Raising a lower bound a few Pauli strings at a time: 6 electrons in 4 orbitals of formaldonitrone with its C–N bond stretched to 1.45 Å

Formaldonitrone (CH₃NO, SMILES C=[NH+][O-]), with its C–N bond stretched from 1.29 to 1.45 Å. Bond lengths in Å: N–O 1.24. We keep 6 electrons in 4 localized RHF/cc-pVDZ orbitals, and freeze the other 18. Filled in the mean field: 1 = s(O), 2 = π(C–N), 3 = p(O). Empty: 4 = π*(C–N–O).

With 3 up and 3 down electrons there are 16 determinants, which fit in 4 qubits. Qubits 1 and 2 say which orbital has no up electron, as 00, 10, 01 or 11 for orbitals 1 to 4, and qubits 3 and 4 say which has no down electron. In Pauli strings, with rounded coefficients in millihartree and without its constant or any very small terms, H is defined as the average of this sum and its image under the exchange of qubits 1 ↔ 3 and 2 ↔ 4:
−87 X1 + 571 Z1 − 8 X2 + 394 Z2 − 116 X1X2 + 87 X1Z2 − 116 Y1Y2 + 8 Z1X2 + 123 Z1Z2 + 27 X1X3 − 109 X1Z3 + 120 Z1Z3 + 8 X1X4 − 2 X1Z4 − 10 Z1X4 + 18 Z1Z4 + 60 X2X4 + 2 X2Z4 + 11 Z2Z4 + 3 X1X2X3 − 9 X1X2Z3 − 54 X1Z2X3 + 109 X1Z2Z3 + 3 X1X2X4 + 3 X1X2Z4 − 5 X1Z2X4 + 2 X1Z2Z4 + 5 Y1Y2X3 − 5 Z1X2X3 − 24 Z1Z2X3 − 9 Y1Y2Z3 + 58 Y1Y2X4 + 3 Y1Y2Z4 + 10 Z1X2Z3 + 66 Z1Z2Z3 − 18 Z1X2X4 − 2 Z1X2Z4 + 18 Z1Z2Z4 + 15 X1X2X3X4 − 5 X1X2X3Z4 − 58 X1X2Z3X4 + 27 X1Z2X3Z4 − 3 Y1Y2X3Z4 + 8 X1Z2Z3X4 + 24 X1Z2Z3Z4 + 15 Y1Y2Y3Y4 − 3 Y1Y2Z3X4 + 60 Z1X2Z3X4 + 17 Z1Z2Z3Z4

E₀ is the lowest eigenvalue of this H. Its energy is linear in the moments, the expectation values of Pauli strings. As H is real, we can take the state to be real, so that strings with an odd number of Y's have moment zero. We also average the state over the exchange, so that a string and its image have the same moment. Minimizing ⟨H⟩ over all values of the moments that meet a chosen set of necessary conditions is a semidefinite program, and gives a lower bound (the moment or sum-of-squares hierarchy, or bootstrap).

The conditions that we impose are:
- Box bounds: every moment is within ±1.
- The square O†O has ⟨O†O⟩ ≥ 0 for every real combination O of the operators in a chosen basis, so that their moment matrix ⟨A†B⟩ is positive semidefinite. The basis can hold 1 and any string on one or two qubits, times i if it has an odd number of Y's. Products follow from X² = Y² = Z² = 1, XY = iZ, YZ = iX and ZX = iY. A moment enters the program when it first appears in H or in a condition, so a larger basis can bring new unknowns. So we test a candidate on the known part of its matrix, leaving out the operators whose products with it are new moments.

This H is small enough to diagonalize, so we do that first. To make a trial state, we take the main kets of the exact lowest state, and optimize and round their amplitudes. This trial state, which we don't normalize, gives an upper bound. Its kets give the qubits in order, with Z = 1 on 0 and Z = −1 on 1.
ψ = 50|1111⟩ − 11|1010⟩ − 7|0101⟩ − 4|0110⟩ − 4|1001⟩ − |1101⟩ − |0111⟩
Its energy is U ≈ −807.295, and its correlation energy, counted from its first ket, is 47. By the gap we mean U minus the lower bound, and by a gain or loss a rise or fall of the lower bound. We also use E₀ to judge our progress and decide when to stop.

We start with these operators in the basis:
Basis: 1
The bound is then −2518.

At each step we look for single operators or small groups that would rule out the current minimizer, and shortlist them, mainly by cheap estimates that use ψ. We try each candidate by solving again, and keep the one that raises the bound most per operator. Those that we show or work through are picked afterwards: the winner, and a sample that favours large gains and violations. Choices are made before rounding, and ties or very near ties are broken arbitrarily. Gains, losses and computed bounds follow from the rounded gaps, so a very small gain or loss shows as zero. Moments, matrix entries, weights and other diagnostics are each rounded from unrounded values, so they can disagree in the last digits, or show as zero when small. Numbers are computed in floating point unless they are called proved. Proved bounds are rounded outwards, and the windows between them come from the printed numbers, as do percentages. By the minimizer we mean the optimal moments, taken near their analytic centre if they aren't unique.

The dual solution is a certificate: it writes ⟨H⟩ as the bound plus nonnegative terms, such as weighted squares. A term's slack is its value in ψ, so the slacks add up to the gap and show where the bound, or ψ, falls short. In a tight certificate, an operator's square can therefore have a large weight only if the operator nearly annihilates ψ. A certificate's split into squares isn't unique, so squares that we quote in different places can come from different splits.

Step 1. The gap is 1711. We try 22 candidates, and show 8.
(a) The minimizer has ⟨Z1Z3⟩ = −1 (0.97 in ψ), ⟨Z1Z4⟩ = −1 (0.87 in ψ), ⟨Z1Z2⟩ = −1 (0.85 in ψ), ⟨Z1⟩ = −1 and ⟨Z2⟩ = −1. For O = Z2 + Z1Z2 + Z2Z3 + 1,
⟨O†O⟩ = 4 + 4⟨Z1⟩ + 2⟨Z2⟩ + 2⟨Z1Z3⟩ + 2⟨Z1Z2⟩ + 2⟨Z1Z4⟩ = 4.00 − 4.00 − 2.00 − 2.00 − 2.00 − 2.00 = −8.00, against 3.8 in ψ.
Adding Z2, Z1Z2 and Z2Z3 would constrain ⟨Z1Z3⟩, ⟨Z1Z2⟩, ⟨Z2⟩, ⟨Z1Z4⟩ and ⟨Z1⟩, whose box-bound terms have slack 237 + 228 + 40 + 34 + 28 = 567. They gain 515, though none of them helps alone.
(b) The minimizer has ⟨Z1Z2Z3⟩ = −1. For O = Z1 + Z1Z2 + Z2Z3,
⟨O†O⟩ = 3 + 2⟨Z2⟩ + 2⟨Z1Z2Z3⟩ + 2⟨Z1Z3⟩ = 3.00 − 2.00 − 2.00 − 2.00 = −3.00, against 1.4 in ψ.
Adding Z1, Z1Z2 and Z2Z3 would constrain ⟨Z1Z3⟩, ⟨Z1Z2⟩, ⟨Z2⟩, ⟨Z1Z4⟩ and 2 more, whose box-bound terms have slack 237 + 228 + 40 + 34 + 35 = 574. They gain 378, though none of them helps alone.
Gains from other candidates: X1, Z3 and Z3Z4 → 458; Z1 and Z1Z2 → 246; Z1 and Z3Z4 → 132; Z3, Z1Z2 and Z2Z3 → 168; Z3, Z1Z3 and Z2Z3 → 515; Z4, X1Z4 and Z3Z4 → 420.
We keep Z2, Z1Z2 and Z2Z3. To see why Z2 and the constant go together, note that Z2|1111⟩ = −|1111⟩. So this ket of ψ is annihilated by Z2 + 1. Its square averages to 0.20 in ψ, against 1.0 for Z2 alone. The new certificate has Z2 in the square of Z2 + 0.42 Z1Z2 + 0.25 Z2Z3 + 0.46, with weight 431.

Step 2. The gap is 1196. We try 50 candidates, and show 8.
(a) The minimizer has ⟨X1⟩ = 1 (−0.03 in ψ; coefficient −87 in ⟨H⟩, counting every term with this moment), ⟨X1Z2Z3⟩ = −1 (−0.04 in ψ; coefficient 109 in ⟨H⟩) and ⟨Z1Z4⟩ = 0.93. For O = X1 + Z2Z3 − 1,
⟨O†O⟩ = 3 + 2⟨X1Z2Z3⟩ − 2⟨X1⟩ − 2⟨Z1Z4⟩ = 3.00 − 2.00 − 2.00 − 1.86 = −2.86, against 1.2 in ψ.
Adding X1 would constrain ⟨X1Z2Z3⟩, ⟨X1⟩ and ⟨X1Z2⟩, whose box-bound terms have slack 104 + 90 + 90 = 284. It gains 217.
(b) The minimizer has ⟨X1Z2⟩ = −1 (0.03 in ψ; coefficient 87 in ⟨H⟩) and ⟨X1Z3⟩ = 1 (0.04 in ψ; coefficient −109 in ⟨H⟩). For O = X1Z2 − Z2Z3 + 1,
⟨O†O⟩ = 3 − 2⟨X1Z3⟩ + 2⟨X1Z2⟩ − 2⟨Z1Z4⟩ = 3.00 − 2.00 − 2.00 − 1.86 = −2.86, against 1.2 in ψ.
Adding X1Z2 would constrain ⟨X1Z3⟩, ⟨X1⟩ and ⟨X1Z2⟩, whose box-bound terms have slack 104 + 90 + 90 = 284. It gains 217.
Gains from other candidates: Z1 → 7; X3 → 42; X1Z3 → 208; Z1Z3 → 7; Z1Z4 → 49; Z3Z4 → 44.
We keep X1.

Step 3. The gap is 979. We try 50 candidates, and show 10.
Terms with most slack, taking at most one from each block: 116(1 − ⟨X1X2⟩) has 110; 116(1 − ⟨Y1Y2⟩) has 110; 109(1 − ⟨X1Z3⟩) has 104.
(a) The minimizer has ⟨Z2Z4⟩ = −1 (0.98 in ψ) and ⟨Z2⟩ = −0.92. For O = Z2 + Z4 + 1,
⟨O†O⟩ = 3 + 2⟨Z2Z4⟩ + 4⟨Z2⟩ = 3.00 − 2.00 − 3.68 = −2.68, against 1.4 in ψ.
Adding Z4 would constrain ⟨Z2Z4⟩ and ⟨X1Z4⟩, whose box-bound terms have slack 22 + 2 = 24. It gains 30.
(b) The minimizer has ⟨X1X2⟩ = 1 (0.05 in ψ; coefficient −116 in ⟨H⟩), ⟨Y1Y2⟩ = 1 (0.05 in ψ; coefficient −116 in ⟨H⟩) and ⟨Z1Z2⟩ = 0.44. For O = Y1Y2 + 0.8 Z1Z2 − 0.8,
⟨O†O⟩ = 2.28 − 1.6⟨X1X2⟩ − 1.6⟨Y1Y2⟩ − 1.28⟨Z1Z2⟩ = 2.28 − 1.60 − 1.60 − 0.56 = −1.48, against 1.0 in ψ.
Adding Y1Y2 would constrain ⟨X1X2⟩ and ⟨Y1Y2⟩, whose box-bound terms have slack 110 + 110 = 220. It gains 131.
Gains from other candidates: Z3, X1Z4 and Z3Z4 → 241; X4 → 11; X1Z3 → 126; Z1Z3 → 22; X1Z4 → 23; X2X3 → 7; X3Z4 → 51; Y3Y4 → 25.
We keep Y1Y2.

Step 4. The gap is 848. We try 50 candidates, and show 9.
(a) The minimizer has ⟨X1X2⟩ = 0.72 (0.05 in ψ; coefficient −116 in ⟨H⟩), ⟨X1Z2Z3⟩ = −0.59 (−0.04 in ψ; coefficient 109 in ⟨H⟩) and ⟨Z1⟩ = −0.68. For O = Z1Z2 + 0.6 Z2 + 0.6 Y1Y2 + 0.5 iY1Z3,
⟨O†O⟩ = 1.97 + 1.2⟨Z1⟩ − 1.2⟨X1X2⟩ + ⟨X1Z2Z3⟩ = 1.97 − 0.82 − 0.86 − 0.59 = −0.30, against 0.72 in ψ.
Adding iY1Z3 gains 26.
(b) The minimizer has ⟨X1Z3⟩ = 1 (0.04 in ψ; coefficient −109 in ⟨H⟩) and ⟨X1⟩ = 0.44 (−0.03 in ψ; coefficient −87 in ⟨H⟩). For O = X1Z3 + 0.8 X1 − 0.9,
⟨O†O⟩ = 2.45 + 1.6⟨Z1⟩ − 1.8⟨X1Z3⟩ − 1.44⟨X1⟩ = 2.45 − 1.09 − 1.80 − 0.63 = −1.07, against 0.90 in ψ.
Adding X1Z3 would constrain ⟨X1Z3⟩, whose box-bound term has slack 104. It gains 146.
Gains from other candidates: iY2 and iY2Z3 → 35; Z4 → 33; iX1Y2 → 96; X1X4 → 20; X1Z4 → 35; Z2X3 → 132; Y3Y4 → 18.
We keep X1Z3. Note that X1Z3|1111⟩ = −X1|1111⟩. So this ket of ψ is annihilated by X1Z3 + X1. Its square averages to 0.10 in ψ, against 1.0 for X1Z3 alone. The new certificate has X1Z3 in the square of X1Z3 + 0.99 Y1Y2 + 0.9 Z1Z2 + 0.58 X1 + 0.57 Z2Z3 + …, with weight 67, and its cross terms with X1Z3 supply 76 of the coefficient 87 of ⟨X1Z2⟩ in ⟨H⟩.

In tables, O combines the new operators, and perhaps some already in the basis, so that its square has a negative average at the minimizer.

Step 5. The gap is 702. We try 50 candidates, and show 7.
The off-diagonal moments that lower the minimizer's energy most, relative to ψ, are ⟨X1X2⟩ = 0.69 (0.05 in ψ; coefficient −116 in ⟨H⟩), ⟨X1Z3⟩ = 0.68 (0.04 in ψ; coefficient −109 in ⟨H⟩) and ⟨X1Z2Z3⟩ = −0.60 (−0.04 in ψ; coefficient 109 in ⟨H⟩).
add | O | ⟨O†O⟩ | in ψ | gain
Z1 | Z1 + 0.8 Z2Z3 + 0.7 Z1Z2 + 0.6 Z2 | −1.1 | 0.20 | 106
Z4 | Z4 + 0.8 Z1Z2 + 0.7 Y1Y2 + 0.6 Z2 | −3.0 | 1.2 | 61
iY1X2 | iY1X2 − 0.8 X1 − 0.8 X1Z3 | −1.6 | 1.1 | 69
Z1X2 | Z1X2 + 0.8 Z2 + 1.3 | −1.0 | 1.5 | 10
Z1Z4 | Z1Z4 + 0.8 Z2 + 0.8 Z1Z2 | −1.6 | 1.1 | 40
Z2X3 | Z2X3 − 0.7 X1 − 0.7 | −1.0 | 1.5 | 48
Z3Z4 | Z3Z4 + 0.8 Z2 + 0.7 Z1Z2 + 0.7 Z2Z3 | −2.9 | 2.7 | 43
We keep Z1. Note that Z1|1111⟩ = −Z1Z2|1111⟩. So this ket of ψ is annihilated by Z1 + Z1Z2. Its square averages to 0.20 in ψ, against 1.0 for Z1 alone. The new certificate has Z1 in the square of Z2 + 0.84 Z1Z2 + 0.59 Z1 + 0.46 + …, with weight 189.

Step 6. The gap is 596. We try 50 candidates, and show 13.
Terms with most slack: the square of Z1Z2 + 0.55 X1Z3 + 0.41 Y1Y2 − 0.87 + … with weight 151 has 62; 58(1 + ⟨Y1Y2X4⟩) has 58.
(a) The minimizer has ⟨Y1Y2X4⟩ = −1 (0.01 in ψ; coefficient 58 in ⟨H⟩), ⟨X1X2Z3X4⟩ = 1 (−0.01 in ψ; coefficient −58 in ⟨H⟩) and ⟨X1Z2X3⟩ = 1 (0.26 in ψ; coefficient −54 in ⟨H⟩). For O = X1Z3 − X2X4 − iY3Z4,
⟨O†O⟩ = 3 − 2⟨X1X2Z3X4⟩ − 2⟨X1Z2X3⟩ + 2⟨Y1Y2X4⟩ = 3.00 − 2.00 − 2.00 − 2.00 = −3.00, against 2.5 in ψ.
Adding X2X4 and iY3Z4 would constrain ⟨Y1Y2X4⟩, ⟨X1X2Z3X4⟩, ⟨X1Z2X3⟩, ⟨X2X4⟩ and 3 more, whose box-bound terms have slack 58 + 58 + 40 + 36 + 16 = 208. They gain 172, and separately they gain 83 and 38.
(b) The minimizer has ⟨Z1Z2X3⟩ = 1 (−0.04 in ψ; coefficient −24 in ⟨H⟩), ⟨X1Z4⟩ = 1 (0.03 in ψ; coefficient −2 in ⟨H⟩) and ⟨Z1⟩ = −0.90. For O = X1 + X1Z3 − Z3Z4,
⟨O†O⟩ = 3 + 2⟨Z1⟩ − 2⟨Z1Z2X3⟩ − 2⟨X1Z4⟩ = 3.00 − 1.80 − 2.00 − 2.00 = −2.80, against 1.1 in ψ.
Adding Z3Z4 would bring in the new moment ⟨Y1Y2Z3Z4⟩, and constrain ⟨Z1Z2Z3Z4⟩, ⟨Z1Z2X3⟩, ⟨Z2Z4⟩, ⟨X1Z4⟩ and ⟨Z1Z2Z4⟩, whose box-bound terms have slack 34 + 25 + 22 + 2 + 1 = 84. It gains 62.
Gains from other candidates: X2 → 22; Z4 → 49; Z4, X2Z4 and Z3Z4 → 100; Z1X2 → 17; X1X3 → 69; Z1X3 → 28; X2X4 → 83; iY2X4 → 65; Z2Z4 → 48; X3X4 → 14; Z3X4 → 22.
We keep X2X4 and iY3Z4.

Step 7. The gap is 424. We try 50 candidates, and show 13.
Terms with most slack: the square of X2X4 + 0.66 iY3Z4 + 0.61 X1 + 0.44 Z2Z3 + … with weight 26 has 59; 60(1 + ⟨Z1X2Z3X4⟩) has 36.
(a) The minimizer has ⟨Z1Z2X3⟩ = 1 (−0.04 in ψ; coefficient −24 in ⟨H⟩), ⟨X1Z4⟩ = 1 (0.03 in ψ; coefficient −2 in ⟨H⟩) and ⟨Z1⟩ = −0.93. For O = Z2 − X3 + Z1Z2,
⟨O†O⟩ = 3 − 2⟨X1Z4⟩ + 2⟨Z1⟩ − 2⟨Z1Z2X3⟩ = 3.00 − 2.00 − 1.86 − 2.00 = −2.86, against 1.1 in ψ.
Adding X3 would constrain ⟨Z1Z2X3⟩, ⟨X1X3⟩, ⟨Y1Y2X3⟩ and ⟨X1Z4⟩, whose box-bound terms have slack 25 + 20 + 5 + 2 = 52. It gains 87.
(b) The minimizer has ⟨Z2Z4⟩ = −1 (0.98 in ψ) and ⟨Z1Z2Z4⟩ = −1. For O = Z1 + Z2Z4 + 1,
⟨O†O⟩ = 3 + 2⟨Z1Z2Z4⟩ + 2⟨Z1⟩ + 2⟨Z2Z4⟩ = 3.00 − 2.00 − 1.86 − 2.00 = −2.86, against 1.1 in ψ.
Adding Z2Z4 would bring in the new moment ⟨Y2Y4⟩, and constrain ⟨X1Z2Z3Z4⟩, ⟨Z2Z4⟩ and ⟨Z1Z2Z4⟩, whose box-bound terms have slack 25 + 22 + 1 = 48. It gains 48.
Gains from other candidates: Z4 → 52; X1Z2 → 27; iZ1Y3 → 30; Z1Z3 → 52; Z1Z4 → 51; X2Z3 → 30; X2Z4 → 6; iX3Y4 → 9; X3Z4 → 47; Z3X4 → 40; Z3Z4 → 68.
We keep X3. Note that X3|1111⟩ = −iY3Z4|1111⟩. So this ket of ψ is annihilated by X3 + iY3Z4. Its square averages to 0.30 in ψ, against 1.0 for X3 alone. The new certificate has X3 in the square of iY3Z4 + 0.97 X3 + 0.47 X2X4 − 0.34 Z1Z2 + …, with weight 36, and its cross terms with X3 supply all of the coefficient −24 of ⟨Z1Z2X3⟩ in ⟨H⟩.

Step 8. The gap is 337. We try 50 candidates, and show 11.
(a) The minimizer has ⟨X2⟩ = 1 (0.00 in ψ; coefficient −8 in ⟨H⟩), ⟨Z1X4⟩ = 1 (0.00 in ψ; coefficient −10 in ⟨H⟩) and ⟨Z1⟩ = −0.84. For O = X1X2 − 0.9 X1 − 0.9 X1Z3,
⟨O†O⟩ = 2.62 − 1.8⟨X2⟩ − 1.8⟨Z1X4⟩ + 1.62⟨Z1⟩ = 2.62 − 1.80 − 1.80 − 1.36 = −2.34, against 1.1 in ψ.
Adding X1X2 would constrain ⟨Z1X4⟩, ⟨X2⟩, ⟨X1X4⟩ and ⟨X1X2X3⟩, whose box-bound terms have slack 10 + 8 + 7 + 3 = 28. It gains 55.
(b) The minimizer has ⟨Z1X2⟩ = −1 (0.00 in ψ; coefficient 8 in ⟨H⟩) and ⟨Z1X2Z3⟩ = −1 (0.00 in ψ; coefficient 10 in ⟨H⟩). For O = Z3X4 + 0.9 Z1 + 0.9,
⟨O†O⟩ = 2.62 + 1.8⟨Z1X2Z3⟩ + 1.8⟨Z1X2⟩ + 1.62⟨Z1⟩ = 2.62 − 1.80 − 1.80 − 1.36 = −2.34, against 1.1 in ψ.
Adding Z3X4 would bring in the new moment ⟨Z1X2Z3Z4⟩, and constrain ⟨Z1X4⟩, ⟨Z1X2Z3⟩, ⟨Z1X2⟩, ⟨X1X4⟩ and 4 more, whose box-bound terms have slack 10 + 10 + 8 + 7 + 11 = 46. It gains 36.
Gains from other candidates: iY2 → 21; X1Z2 → 11; iY1X2 → 55; iY1X2 and Z2Z4 → 109; iY1Z2 → 9; Z2X4 → 27; Z2Z4 → 49; iX3Y4 → 12; Z3Z4 → 44.
We keep X1X2. Note that X1X2|1111⟩ = −Y1Y2|1111⟩. So this ket of ψ is annihilated by X1X2 + Y1Y2. Its square averages to 0.30 in ψ, against 1.0 for X1X2 alone. The new certificate has X1X2 in the square of Z1Z2 + 0.64 X1X2 + 0.63 Y1Y2 + 0.54 Z1 + …, with weight 68, and its cross terms with X1X2 supply −86 of the coefficient −116 of ⟨Y1Y2⟩ in ⟨H⟩.

Step 9. The gap is 281.5. We try 50 candidates, and show 11.
(a) The minimizer has ⟨Z2Z4⟩ = −1 (0.98 in ψ), ⟨Z1⟩ = −0.82 and ⟨Z1Z2Z4⟩ = −1. For O = Z2Z4 + 0.9 Z1 + 0.9,
⟨O†O⟩ = 2.62 + 1.8⟨Z1Z2Z4⟩ + 1.8⟨Z2Z4⟩ + 1.62⟨Z1⟩ = 2.62 − 1.80 − 1.80 − 1.33 = −2.31, against 1.1 in ψ.
Adding Z2Z4 would bring in the new moment ⟨Y2Y4⟩, and constrain ⟨X1Z2Z3Z4⟩, ⟨Z2Z4⟩ and ⟨Z1Z2Z4⟩, whose box-bound terms have slack 25 + 22 + 1 = 48. It gains 53.4.
(b) The minimizer has ⟨Z1Z2Z3Z4⟩ = −1 (1.00 in ψ), ⟨X1X2Z3⟩ = 1 (−0.01 in ψ; coefficient −9 in ⟨H⟩), ⟨Y1Y2Z3⟩ = 1 (−0.01 in ψ; coefficient −9 in ⟨H⟩), ⟨Z1Z2⟩ = 0.74 and ⟨Y1Y2Z4⟩ = −1. For O = iY1X2 − 0.9 Z1Z3 + 0.9 Z2Z3 − 0.9 Z2Z4,
⟨O†O⟩ = 3.43 − 1.8⟨X1X2Z3⟩ − 1.8⟨Y1Y2Z3⟩ + 1.8⟨Y1Y2Z4⟩ − 3.24⟨Z1Z2⟩ + 1.62⟨Z1Z2Z3Z4⟩ = 3.43 − 1.80 − 1.80 − 1.80 − 2.40 − 1.62 = −5.99, against 2.4 in ψ.
Adding iY1X2, Z1Z3 and Z2Z4 would bring in the new moments ⟨Y2Y4⟩ and ⟨Y1X2Y3Z4⟩, and constrain ⟨Z1X2Z3X4⟩, ⟨Z1Z2Z3Z4⟩, ⟨X1Z2Z3Z4⟩, ⟨Z2Z4⟩ and 6 more, whose box-bound terms have slack 36 + 34 + 25 + 22 + 40 = 157. They gain 159.2, and separately they gain 25.6, 39.7 and 53.4.
Gains from other candidates: X2 → 17.5; Z3 → 21.6; Z4 → 31.2; iX1Y2 → 13.6; iY1Z3 → 7.9; Z1Z4 → 51.3; iX2Y4 → 14.7; Z3X4 → 23.8; Z3Z4 → 49.2.
We keep Z2Z4.

Step 10. The gap is 228.1. We try 50 candidates, and show 9.
Off the diagonal, the energy is lowered most by ⟨Z1X2Z3X4⟩ = −1 (−0.41 in ψ; coefficient 60 in ⟨H⟩), ⟨X1Z2X3Z4⟩ = −1 (−0.26 in ψ; coefficient 27 in ⟨H⟩), ⟨X1X2X3X4⟩ = −1 (0.07 in ψ; coefficient 15 in ⟨H⟩) and ⟨Y1Y2Y3Y4⟩ = −1 (0.07 in ψ; coefficient 15 in ⟨H⟩).
add | O | ⟨O†O⟩ | in ψ | gain
iY1 | iY1 − 0.8 X1X2 − 0.7 X1 | −0.74 | 0.80 | 14.7
iY1X2 | X1 − iY1X2 + X1Z3 | −2.8 | 1.1 | 29.0
Z1X2 | Z1X2 − 0.7 X3 + 0.7 | −0.83 | 1.8 | 13.2
Z1Z3 | Z1Z3 + Z2Z4 − 0.9 Z2Z3 | −2.1 | 1.7 | 65.8
X1Z4 | X1Z4 + 0.7 X1 + 0.7 X1X2 | −0.73 | 0.72 | 3.9
Z1X4, X2Z3 | Z1X4 + X2Z3 + 0.7 X2X4 − 0.7 iY3Z4 | −4.4 | 2.0 | 42.5
iY2Z4 | Z2 + 0.7 iY2Z4 + 0.7 Z2Z4 | −0.73 | 0.72 | 3.9
iX3Y4 | iX3Y4 − 0.9 Z2Z3 + 0.9 Z2Z4 | −2.3 | 1.3 | 14.3
Z3X4 | Z1 + Z3X4 + 1 | −2.8 | 1.1 | 27.2
We keep Z1Z3.

Steps 11 to 20, showing only what we keep:
step | gap | add | O | ⟨O†O⟩ | in ψ | gain
11 | 162.3 | iY1X2 | X1 − iY1X2 + X1Z3 | −2.7 | 1.1 | 40.0
12 | 122.3 | X1X3 | X1X3 + 0.7 iY1X2 + 0.7 X2X4 | −0.82 | 1.9 | 33.7
13 | 88.6 | iX2Y4 | X2X4 + 0.9 Z2 − 0.9 iX2Y4 + 1 | −0.52 | 0.23 | 22.7
14 | 65.9 | X1X4 | X1X4 + 0.8 Z2Z3 − 0.8 iX2Y4 | −1.4 | 1.5 | 16.1
15 | 49.8 | Y3Y4 | Y1Y2 + 0.8 Y3Y4 + 0.6 iY1X2 | −0.53 | 1.0 | 14.2
16 | 35.6 | X3Z4 | X3Z4 − 0.9 X1X2 − 0.9 Y1Y2 | −2.1 | 1.3 | 11.5
17 | 24.07 | Z1X3 | X1 + X3 + X1Z3 + Z1X3 | −0.63 | 0.20 | 7.49
18 | 16.58 | Z3X4 | Z3X4 − 0.7 Z2 − 0.7 Y1Y2 | −0.82 | 2.0 | 7.33
19 | 9.25 | X3X4 | iY1X2 + 0.8 Y1Y2 + 0.5 X1X4 + 0.4 X3X4 + 0.4 Y3Y4 + 0.3 X1X3 | −0.046 | 0.060 | 2.95
20 | 6.30 | X1Z2 | X3Z4 − 0.8 iY3Z4 + 0.7 X1Z2 − 0.4 X1Z3 − 0.4 Z2Z3 + 0.4 | −0.027 | 0.12 | 2.26

With 23 operators added, the bound is −811.34 and the gap is 4.04. We stop here to keep the program small.

Putting every allowed operator into the basis would leave a gap of 0.531.

A cheaper search takes the candidate with the highest score per operator at each step, without trying the others. Let −v be the lowest eigenvalue that the candidate's block would have at the minimizer, and s the average in ψ of that eigenvector's square. From the same start, each score picks up to 13 operators, and stops sooner if it finds no candidate that fits. These are its picks, and the gap after each:
By the violation v: X1, Z3 and Z3Z4 → 1253; Z2Z4 → 1216; Z2 → 1185; X1Z2 → 995; Z1Z3 → 736; X4 → 706; Y3Y4 → 566; X3X4 → 497; Z1X2 → 454; Z3X4 → 411; X1X2 → 372.
By the relative violation v/(v + s): Z1 and Z2 → 1465; iY2X4 → 1411; X2X4 → 1398; Z1Z3 → 1114; Z2Z3 → 1079; Z4 → 1057; Z2Z4 → 1023; iY1X3 → 997; iX1Y3 → 950; X1X3 → 912; X1Z2 → 636; X1Z4 → 510.
By their product v²/(v + s): Z4, X1Z4 and Z3Z4 → 1291; X1Z3 → 1249; Z2 and Z1Z4 → 940; Z2Z3 → 757; iX3Y4 and iY3X4 → 540; X2Z4 → 503; Z1Z3 → 450; X2X4 → 313; X1X3 → 230.5.
The search above left 162.3 after 13 operators.

The sum-of-squares certificate for the conditions that we chose, rounded to rational numbers and verified in exact arithmetic, proves E₀ ≥ −811.34. These are some of its main squares:
weight | operator | slack
118 | Z2 + 0.83 Z1Z2 + 0.67 Z1 + 0.36 Z2Z3 + … | 0.52
70 | X2X4 − 0.71 iX2Y4 + 0.43 Z1Z3 + 0.47 + … | 1.50
65 | iY1X2 + 0.59 Y1Y2 − 0.5 Z1 − 0.4 + … | 0.36
38 | Z1 − 0.49 Z1X3 − 0.48 X3 + 0.58 + … | 0.84
13 | Z1Z2 + 0.98 X1X2 + 0.91 Y1Y2 − 1.04 + … | 0.35
12 | Z2Z4 − 0.98 Z2Z3 + 0.54 X3X4 + 0.52 iX2Y4 + … | 0.48

With the trial state, we have proved −811.34 ≤ E₀ ≤ −807.29, a window of 4.05, or 8.6% of ψ's correlation energy. Our earlier diagonalization gave E₀ ≈ −807.83, so the lower bound is off by 3.51 and the upper by 0.54.